The Hartree–Fock weight in triplet SCl⁺, from energy moments

SCl⁺ has a bond of 1.89 Å, with z pointing from S to Cl. Ĥ is the Coulomb Hamiltonian of 12 electrons (20 more are frozen) in 8 orbitals: 7σ² 8σ² 9σ² 3π⁴ 4π² of Hartree–Fock (ROHF) in cc-pVTZ, and the virtual combination closest to the STO-3G space. Its rounded integrals define a finite-basis problem, not the continuum one. Energies are in mEh, with totals counted from E(ROHF) = −856.705 Eh. The spin-averaged Fock levels are 7σ −1485 (69% on Cl), 8σ −1177 (64% on S), 9σ −860, 3π −810 (87% on Cl), 4π −512 (87% on S) and 10σ −56 (56% on S). Percentages are uncertified weights of orbitals on atoms and, below, of vectors in excitations i → a of the ROHF determinant (only the largest are listed).

ψ is the lowest of 96 ³A₂ states (in C₂v), with energy E₀. Bound w = |⟨Φ|ψ⟩|², for the ROHF determinant Φ, from its Lanczos coefficients a_k (diagonal) and b_k, which encode its energy moments, and a sharp floor under the second level. Bounds are rounded outwards. Widths are taken from the printed bounds; other table entries, intermediate steps and diagnostics use unrounded values.

As exceptions, (V/D)², the share of the variance and the share of the slack come from the printed numbers.

The second ³A₂ level (92% 3π → 4π), rounded down, is β = 145. A verified Cholesky factorization of Ĥ − β plus a rank-one term proves that only ψ lies below it (this step needs the whole matrix, and is not timed below). So w is Φ's whole weight below 145. These are the heaviest excitations in ψ, each with the norm V and mean energy D of its part of ĤΦ, and the first-order weight (V/D)² (all uncertified):
excitation | coupling V | energy D | (V/D)² | weight in ψ
9σ 3π → 4π 10σ | 112 | 875 | 0.016 | 0.017
3π → 4π | 0 | – | 0 | 0.0088
9σ² → 10σ² | 101 | 997 | 0.010 | 0.0066
3π² → 4π² | 40 | 712 | 0.0032 | 0.0036
8σ → 10σ | 34 | 804 | 0.0018 | 0.0018

Their V² make up 66% of the variance, b₁² = 196.89². With a₁ = 0, Cantelli's inequality gives w ≥ 145²/(145² + 196.89²) ≈ 0.351. Next, a₂ = 1335.26, so the Ritz values are 667.63 ∓ √(667.63² + 196.89²) = −28.43 and 1363.69. As E₀ is below the first, averaging (Ĥ − 1363.69)² in Φ gives w ≤ (196.89² + 1363.69²)/1392.12² ≈ 0.980 (Gauss). For the other side, the pivots of the Lanczos matrix minus β start from d₁ = −145, with d₂ = 1335.26 − 145 + 196.89²/145 = 1457.6. Closing the chain with a* = β + b₂²/d₂ = 145 + 551.16²/1457.6 = 353.4 makes β an eigenvalue, with the levels −59, 145 and 1602.6 (Gauss–Radau) and the lowest eigenvector (1, −0.2994, 0.4002). No spectrum with these moments has less weight below β (Chebyshev–Markov–Stieltjes), so w ≥ 1/(1 + 0.2994² + 0.4002²) ≈ 0.800.

Repeating this for 10 steps (0.5 ms to find a_k and b_k), the lowest levels also enclose E₀ (Lehmann, Ritz). The last column uses the uncertified w = 0.95628:
k | a_k | b_k | d_k | a* | E₀ ≥ | E₀ ≤ | w ≥ | w ≤ | width/(1 − w)
1 | 0 | 197 | −145 | −122 | −267.4 | 0 | 0.351 | 1 | 15
2 | 1335 | 551 | 1458 | 353 | −59.0 | −28.4 | 0.800 | 0.980 | 4.1
3 | 1687 | 708 | 1334 | 521 | −38.5 | −32.5 | 0.924 | 0.971 | 1.1
4 | 1743 | 1132 | 1222 | 1193 | −35.9 | −33.4 | 0.944 | 0.968 | 0.55
5 | 2176 | 1026 | 983 | 1216 | −35.3 | −34.1 | 0.951 | 0.964 | 0.30
6 | 1913 | 795 | 697 | 1051 | −34.99 | −34.54 | 0.9537 | 0.9599 | 0.14
7 | 1742 | 702 | 691 | 858 | −34.90 | −34.74 | 0.9549 | 0.9576 | 0.062
8 | 1665 | 749 | 807 | 839 | −34.858 | −34.800 | 0.9555 | 0.9567 | 0.027
9 | 2106 | 850 | 1267 | 715 | −34.835 | −34.815 | 0.95599 | 0.95641 | 0.0096
10 | 1672 | 740 | 957 | 717 | −34.8265 | −34.8200 | 0.95616 | 0.95632 | 0.0037

At k = 3, 69% of the slack is in the lower bound, whose spectrum puts 0.053 at 145. The true second level has no weight, and the heaviest excited levels have 0.014 at 177 (83% 3π → 4π), 0.0054 at 731 (55% 9σ 3π → 4π 10σ) and 0.0077 at 1043 (46% 9σ² → 10σ²), uncertified. Lowering β to 55 or 1 would leave w ≥ 0.822 or 0.450. Knowing E₀ = −34.82 would give Eckart's w ≥ 145/179.82 ≈ 0.806, and Gordon's w ≤ 1/(1 + (34.82/196.89)²) ≈ 0.970, and then [0.936, 0.964] at k = 2, [0.9521, 0.9597] at k = 3 and [0.9544, 0.9577] at k = 4.

Varying S–Cl, with new orbitals each time:
S–Cl | b₁ | a₂ | b₂ | β | w ≥ (Cantelli) | w at k = 2 | w later | heaviest excitation
1.60 Å | 193 | 1703 | 639 | 244 | 0.614 | [0.913, 0.988] | [0.9786, 0.9808] at k = 5 | 0.75% 3π 9σ → 4π 10σ
1.89 Å | 197 | 1335 | 551 | 145 | 0.351 | [0.800, 0.980] | [0.9549, 0.9576] at k = 7 | 1.7% 9σ 3π → 4π 10σ
2.20 Å | 186 | 1025 | 520 | 73 | 0.133 | [0.551, 0.971] | [0.9036, 0.9072] at k = 9 | 2.9% 9σ 3π → 4π 10σ
2.60 Å | 174 | 790 | 536 | 18 | 0.010 | [0.171, 0.958] | [0.8230, 0.8267] at k = 11 | 7.2% 9σ² → 10σ²
3.00 Å | 171 | 712 | 550 | −12 | none | [0.026, 0.951] | [0.6836, 0.6879] at k = 11 | 17% 9σ → 10σ

So w falls at each step from 1.60 Å to 3.00 Å.